Exactly solvable pieces for the mixed-spin (3/2, 5/2) Heisenberg model on the stacked martini lattice, J = (1, −1/3, 3/4, 1)

Spins 3/2 (A sites) and 5/2 (B sites) sit on the infinite stacked martini lattice (identical layers directly above each other). Its 3D cell has four sites (A1 to A3, B), and B(0,−1,0) is B shifted by (0,−1,0) cells. Each cell's ten bonds form four symmetry classes:
class 1, J₁ = 1: A1–A2, A1–A3, A2–A3 (in a layer, making triangles)
class 2, J₂ = −1/3: A1–B(0,−1,0), A2–B(−1,0,0), A3–B (in a layer, making three-arm stars)
class 3, J₃ = 3/4: A1–A1(0,0,1), A2–A2(0,0,1), A3–A3(0,0,1) (between layers, making chains)
class 4, J₄ = 1: B–B(0,0,1) (between layers, making chains)
H = Σ J Sᵢ·Sⱼ counts each bond once, with ħ = 1. Bound the ground-state energy per site, e.

Decimal bounds are rounded outwards (lower ones down, upper ones up). Gaps and percentages come from the printed numbers.

Let cₖ be the mean of ⟨S·S⟩ over class k. The classes have 3/4, 3/4, 3/4 and 1/4 bonds per site, so e = (3/4)c₁ − (1/4)c₂ + (9/16)c₃ + (1/4)c₄. An operator inequality on a small piece, averaged over its symmetry copies, constrains c₁, c₂, c₃ and c₄ in any state. Minimizing e under such constraints gives a lower bound. A piece's sites are numbered as listed, and a sum of spins shares its letter with its quantum number.

Single bonds allow −15/4 ≤ c₁, c₃ ≤ 9/4 for spins 3/2 and 3/2, −21/4 ≤ c₂ ≤ 15/4 for spins 3/2 and 5/2 and −35/4 ≤ c₄ ≤ 25/4 for spins 5/2 and 5/2, so e ≥ −515/64, with the optimum c = (−15/4, 15/4, −15/4, −35/4).

Stars.
(a) On the two-arm star {B, B(0,0,1), B(0,0,−1)}, K = S₂+S₃ and T = S₁+K give S₁·K = (1/2)T(T+1) − (1/2)K(K+1) − 35/8, with minimum −15 at (K, T) = (5, 5/2) (next −25/2 at (4, 3/2), then −23/2 at (5, 7/2)). Its two bonds of class 4 give 2c₄ ≥ −15, which the last optimum's −35/2 violates.
(b) On the three-arm star {A1, A2, A3, A1(0,0,1)}, K = S₂+S₃+S₄ and T = S₁+K give S₁·K = (1/2)T(T+1) − (1/2)K(K+1) − 15/8, with minimum −33/4 at (K, T) = (9/2, 3) (next −27/4 at (7/2, 2), then −21/4 at (5/2, 1)). Its bonds 1–2, 1–3 (class 1) and 1–4 (class 3) give 2c₁ + c₃ ≥ −33/4, which the last optimum's −45/4 violates.
(c) On the four-arm star {A1, A2, A3, A1(0,0,1), A1(0,0,−1)}, K = S₂+S₃+S₄+S₅ and T = S₁+K give S₁·K = (1/2)T(T+1) − (1/2)K(K+1) − 15/8, with minimum −21/2 at (K, T) = (6, 9/2) (next −9 at (5, 7/2), then −15/2 at (4, 5/2)). Its bonds 1–2, 1–3 (class 1) and 1–4, 1–5 (class 3) give 2c₁ + 2c₃ ≥ −21/2, which the last optimum's −15 violates.
By c₂ ≤ 15/4, (a), (b) and (c), e = (1/4)(−c₂) + (1/8)(2c₄) + (3/16)(2c₁ + c₃) + (3/16)(2c₁ + 2c₃) ≥ −15/16 − 15/8 − 99/64 − 63/32 = −405/64, now at c = (−3, 15/4, −9/4, −15/2).

Simplices.
(d) On the triangle {A1, A2, A3}, T = S₁+S₂+S₃ gives S₁·S₂ + S₁·S₃ + S₂·S₃ = (1/2)T(T+1) − 45/8, with minimum −21/4 at T = 1/2 (next −15/4 at 3/2, then −5/4 at 5/2). Its three bonds of class 1 give 3c₁ ≥ −21/4, which the last optimum's −9 violates.
The new optimum also rests on a piece of an earlier kind.
(e) On the two-arm star {A1, A1(0,0,1), A1(0,0,−1)}, K = S₂+S₃ and T = S₁+K give S₁·K = (1/2)T(T+1) − (1/2)K(K+1) − 15/8, with minimum −6 at (K, T) = (3, 3/2) (next −9/2 at (2, 1/2), then −7/2 at (3, 5/2)). Its two bonds of class 3 give 2c₃ ≥ −6, which the last optimum's −9/2 satisfies.
By c₂ ≤ 15/4, (e), (a) and (d), e = (1/4)(−c₂) + (9/32)(2c₃) + (1/8)(2c₄) + (1/4)(3c₁) ≥ −15/16 − 27/16 − 15/8 − 21/16 = −93/16, now at c = (−7/4, 15/4, −3, −15/2).

Complete multipartite pieces gain nothing, as c = (−7/4, 15/4, −3, −15/2) still satisfies both inequalities kept for these pieces: 2c₁ + 2c₃ ≥ −12, from equal weights on the square {A1, A2(0,0,1), A2, A1(0,0,1)} (opposite corners first); and 2c₂ + c₃ + c₄ ≥ −20, from equal weights on the square {A1, B(0,−1,1), A1(0,0,1), B(0,−1,0)} (opposite corners first).

Pieces with weighted inner bonds.
(f) On the 5-site piece {A1, A1(0,0,1), A1(0,0,−1), A2, A3}, K = S₄+S₅, L = S₂+S₃+K and T = S₁+L give 4S₁·L + 3S₄·S₅ = 2T(T+1) − 2L(L+1) + (3/2)K(K+1) − 75/4, with minimum −153/4 at (K, L, T) = (1, 4, 5/2) and (2, 5, 7/2) (next −141/4 at (0, 3, 3/2) and (3, 6, 9/2)). Its bonds 1–4, 1–5, 4–5 (class 1) and 1–2, 1–3 (class 3), counted with their weights, give 11c₁ + 8c₃ ≥ −153/4, which the last optimum's −173/4 violates.
By c₂ ≤ 15/4, (e), (a) and (f), e = (1/4)(−c₂) + (3/352)(2c₃) + (1/8)(2c₄) + (3/44)(11c₁ + 8c₃) ≥ −15/16 − 9/176 − 15/8 − 459/176 = −963/176, now at c = (−57/44, 15/4, −3, −15/2).

Trial states give upper bounds.
Point the spins in a plane, with A1 at 0°, A2 at 120°, A3 at 240°, B at 240°, and turn them by 120°, 240° and 180° per cell along the three axes. Then c₁ = (9/4)cos 120°, c₂ = (15/4)cos 0°, c₃ = (9/4)cos 180° and c₄ = (25/4)cos 180°, so e ≤ −295/64 < −4.6093.
Put A2 down and A1, A3 and B up, reversing with each step along the first or third axis. Then 2 of 3, 0 of 3, 3 of 3 and 1 of 1 bonds are antiparallel, so c = (−3/4, 15/4, −9/4, −25/4) and e ≤ −277/64 < −4.3281.
On each antiparallel bond, with i up and j down, now apply exp(−2iθ SˣᵢSʸⱼ), and write s = sin θ, u = cos θ. These gates commute, and a partner of spin S shortens a site's mean spin by u^(2S). Summing 2S over a site's partners gives m = 9 (A1, A3), 12 (A2) and 10 (B). With g = uᵐ⁻¹, a gated bond's ⟨S·S⟩ is multiplied by gᵢgⱼ + s(gᵢ + gⱼ), and any other's by u^(2S) for each partner that its ends don't share:
  c₁ = (3/4)u¹² − (3/2)u¹⁹ − (3/2)su⁸ − (3/2)su¹¹
  c₂ = (5/2)u¹⁹ + (5/4)u²²
  c₃ = −(3/2)u¹⁶ − (3/4)u²² − 3su⁸ − (3/2)su¹¹
  c₄ = −(25/4)u¹⁸ − (25/2)su⁹
At s = 0.09, c ≈ (−0.9340, 3.4571, −2.4818, −6.8934) and e ≤ −4.6841.

Each row keeps the pieces above it, except in the last column. Gaps run from the exact fractions above to the −4.6841 of the gated state, relative to its magnitude.
pieces added | inequalities kept for these pieces (the strongest for each left side) | e ≥ | gap | e ≥ from these and single bonds
single bonds | 8 | −8.0469 | 72% | −8.0469
stars | 20 | −6.3282 | 35% | −6.3282
simplices | 1 | −5.8125 | 24% | −6.5469
complete multipartite pieces | 2 | −5.8125 | 24% | −7.2032
pieces with weighted inner bonds | 32 | −5.4716 | 17% | −5.7969
The last column also rests on:
  for simplices, e = (1/4)(−c₂) + (9/16)c₃ + (1/4)c₄ + (1/4)(3c₁) ≥ −15/16 − 135/64 − 35/16 − 21/16 = −419/64
  for complete multipartite pieces, e = (3/16)c₁ + (1/4)(−c₂) + (1/4)c₄ + (9/32)(2c₁ + 2c₃) ≥ −45/64 − 15/16 − 35/16 − 27/8 = −461/64
  for pieces with weighted inner bonds, e = (1/4)(−c₂) + (3/176)c₃ + (1/4)c₄ + (3/44)(11c₁ + 8c₃) ≥ −15/16 − 45/704 − 35/16 − 459/176 = −371/64
Of the inequalities kept in all rows together, 47 aren't printed above, as no bound in the table needs them.

So −5.4716 ≤ e ≤ −4.6841. The gated state leaves slack 0.2929 in c₂ ≤ 15/4, 1.0364 in (e), 1.2132 in (a) and 8.1216 in (f). Multiplied by 1/4, 3/352, 1/8 and 3/44, that is 9.3%, 1.1%, 19.3% and 70.3% of the gap of 0.7875. With e ≤ −4.6841, single bonds and the lettered inequalities force −1.750 ≤ c₁ ≤ −0.245; c₂ ≥ 0.600; −3.000 ≤ c₃ ≤ −0.993; −7.500 ≤ c₄ ≤ −4.350.